The spinless Salpeter equation for a particle of mass 1 in the Gaussian well

In the continuum in three dimensions (ħ = c = 1), H = √(p² + 1) + V(r), with V = −1.4e^(−0.1r²). Bound the lowest level E for ℓ = 0, 1 and 2. Gaps are relative to the binding energy below 1.

Bounds are rounded outwards (lower ones down, upper ones up). Gaps and other percentages come from the printed numbers.

Two local substitutes for the root give lower bounds. One is Herbst's inequality, which in the sector ℓ is |p| ≥ C/r with C = 2Γ(ℓ/2 + 1)²/Γ(ℓ/2 + ½)². It's applied after √(p² + 1) ≥ s|p| + √(1 − s²) for any s in [0, 1]. The other uses that the square root is operator monotone: for any φ(r), 1 + p² ≥ M = 1 + φ′ + (2ℓ + 2)φ/r − φ², so H ≥ V + √M if M ≥ 0. From above, the root lies below each tangent (1 + p² + μ²)/(2μ), which gives a Schrödinger operator, and Ritz's method can take it exactly in momentum space. All bounds are proved in interval arithmetic. Brackets show the gap to the best bound on the other side.

For ℓ = 0, where the binding energy is about 0.764 (uncertified):
- With C = 2/π and s = 0.51, V + 0.51C/r ≥ −0.9454, with its minimum at r ≈ 1.1, and the mass adds about 0.8602, so E ≥ −0.086 (42%).
- φ = 0.626r e^(−0.2r) gives M = 1 + 1.878e^(−0.2r) − 0.1252r e^(−0.2r) − 0.391876r²e^(−0.4r) and E ≥ 0.205 (4.1%), tightest at r ≈ 1.2 and 6.0.
- φ = 0.8r e^(−0.2r) − 0.65r/(5 + r) gives M = 1 + 2.4e^(−0.2r) − 0.16r e^(−0.2r) − 1.95/(5 + r) − 0.64r²e^(−0.4r) + 1.04r²e^(−0.2r)/(5 + r) + 0.65r/(5 + r)² − 0.4225r²/(5 + r)² and E ≥ 0.215 (2.8%), tightest at r ≈ 1.5.
- The best φ solves a Klein–Gordon problem: a validated node count shows 1 + p² ≥ max(0.2313 − V, 0)², so E ≥ 0.2313 (0.65%).
- The nonrelativistic tangent μ = 1 adds 1 to the level of p²/2 + V, at most −0.70425, so E ≤ 0.2958 (8.4%).
- The tangent μ = 1.31 adds about 1.03668 to the level of p²/2.62 + V, at most −0.78085, so E ≤ 0.2559 (3.2%).
- The radial function e^(−0.91r) has ⟨V⟩ ≈ −1.04335 and ⟨p²⟩ = 0.8281, so Jensen's inequality would put its kinetic term below 1.35208. Its momentum density, ∝ p²/(p² + 0.8281)⁴, gives about 1.30683, so E ≤ 0.2635 (4.2%).
- Polynomials of 4, 6 and 8 terms times e^(−2r) give E ≤ 0.236372, 0.236287 and 0.236282 (0.9 s).
So 0.2313 ≤ E ≤ 0.236282, a gap of 0.65%. The last Ritz step gained 0.10% of that.

For ℓ = 1, where the binding energy is about 0.418 (uncertified):
- With C = π/2 and s = 0.68, V + 0.68C/r ≥ −0.4205, with its minimum at r ≈ 1.7, and the mass adds about 0.7332, so E ≥ 0.312 (65%).
- φ = 0.655r e^(−0.2r) gives M = 1 + 3.275e^(−0.2r) − 0.131r e^(−0.2r) − 0.429025r²e^(−0.4r) and E ≥ 0.538 (11%), tightest at r ≈ 1.3 and 6.7.
- φ = 0.83r e^(−0.2r) − 0.73r/√(100 + r²) gives M = 1 + 4.15e^(−0.2r) − 0.166r e^(−0.2r) − 3.65/√(100 + r²) − 0.6889r²e^(−0.4r) + 1.2118r²e^(−0.2r)/√(100 + r²) − 0.5329r²/(100 + r²) + 0.73r²/(100 + r²)^(3/2) and E ≥ 0.566 (3.9%), tightest at r ≈ 2.0.
- The best φ gives E ≥ 0.5783 (0.98%).
- The nonrelativistic tangent μ = 1 adds 1 to the level of p²/2 + V, at most −0.31721, so E ≤ 0.6828 (25%).
- The tangent μ = 1.45 adds about 1.06983 to the level of p²/2.9 + V, at most −0.46367, so E ≤ 0.6062 (6.7%).
- The radial function r e^(−1.1r) has ⟨V⟩ ≈ −0.84628 and ⟨p²⟩ = 1.21, so Jensen's inequality would put its kinetic term below 1.48661. Its momentum density, ∝ p⁴/(p² + 1.21)⁶, gives about 1.44377, so E ≤ 0.5975 (4.6%).
- Polynomials of 4, 6 and 8 terms times r e^(−2r) give E ≤ 0.582821, 0.582417 and 0.582410 (1.0 s).
So 0.5783 ≤ E ≤ 0.582410, a gap of 0.98%. The last Ritz step gained 0.17% of that.

For ℓ = 2, where the binding energy is about 0.126 (uncertified):
- With C = 8/π and s = 0.75, V + 0.75C/r ≥ 0, with its minimum at r → ∞, and the mass adds about 0.6614, so E ≥ 0.661 (169%).
- φ = 0.64r e^(−0.2r) gives M = 1 + 4.48e^(−0.2r) − 0.128r e^(−0.2r) − 0.4096r²e^(−0.4r) and E ≥ 0.790 (67%), tightest at r ≈ 1.3 and 8.0.
- φ = 1.08r e^(−0.2r) − 0.272r e^(−0.1r) gives M = 1 − 1.904e^(−0.1r) + 0.0272r e^(−0.1r) + 7.56e^(−0.2r) − 0.216r e^(−0.2r) − 0.073984r²e^(−0.2r) + 0.58752r²e^(−0.3r) − 1.1664r²e^(−0.4r) and E ≥ 0.862 (10%), tightest at r ≈ 2.4 and 5.6.
- The best φ gives E ≥ 0.8716 (2.3%).
- The nonrelativistic tangent μ = 1 adds 1 to the level of p²/2 + V, at most −0.01437, so E ≤ 0.9857 (91%).
- The tangent μ = 1.52 adds about 1.08895 to the level of p²/3.04 + V, at most −0.18893, so E ≤ 0.9001 (23%).
- The radial function r² e^(−1.2r) has ⟨V⟩ ≈ −0.64417 and ⟨p²⟩ = 1.44, so Jensen's inequality would put its kinetic term below 1.56205. Its momentum density, ∝ p⁶/(p² + 1.44)⁸, gives about 1.52457, so E ≤ 0.8804 (7.0%).
- Polynomials of 4, 6 and 8 terms times r² e^(−1.2r) give E ≤ 0.874855, 0.874642 and 0.874553 (1.0 s).
So 0.8716 ≤ E ≤ 0.874553, a gap of 2.3%. The last Ritz step gained 3.0% of that.

The step from ℓ = 0 to ℓ = 1 is therefore between 0.3420 and 0.3512.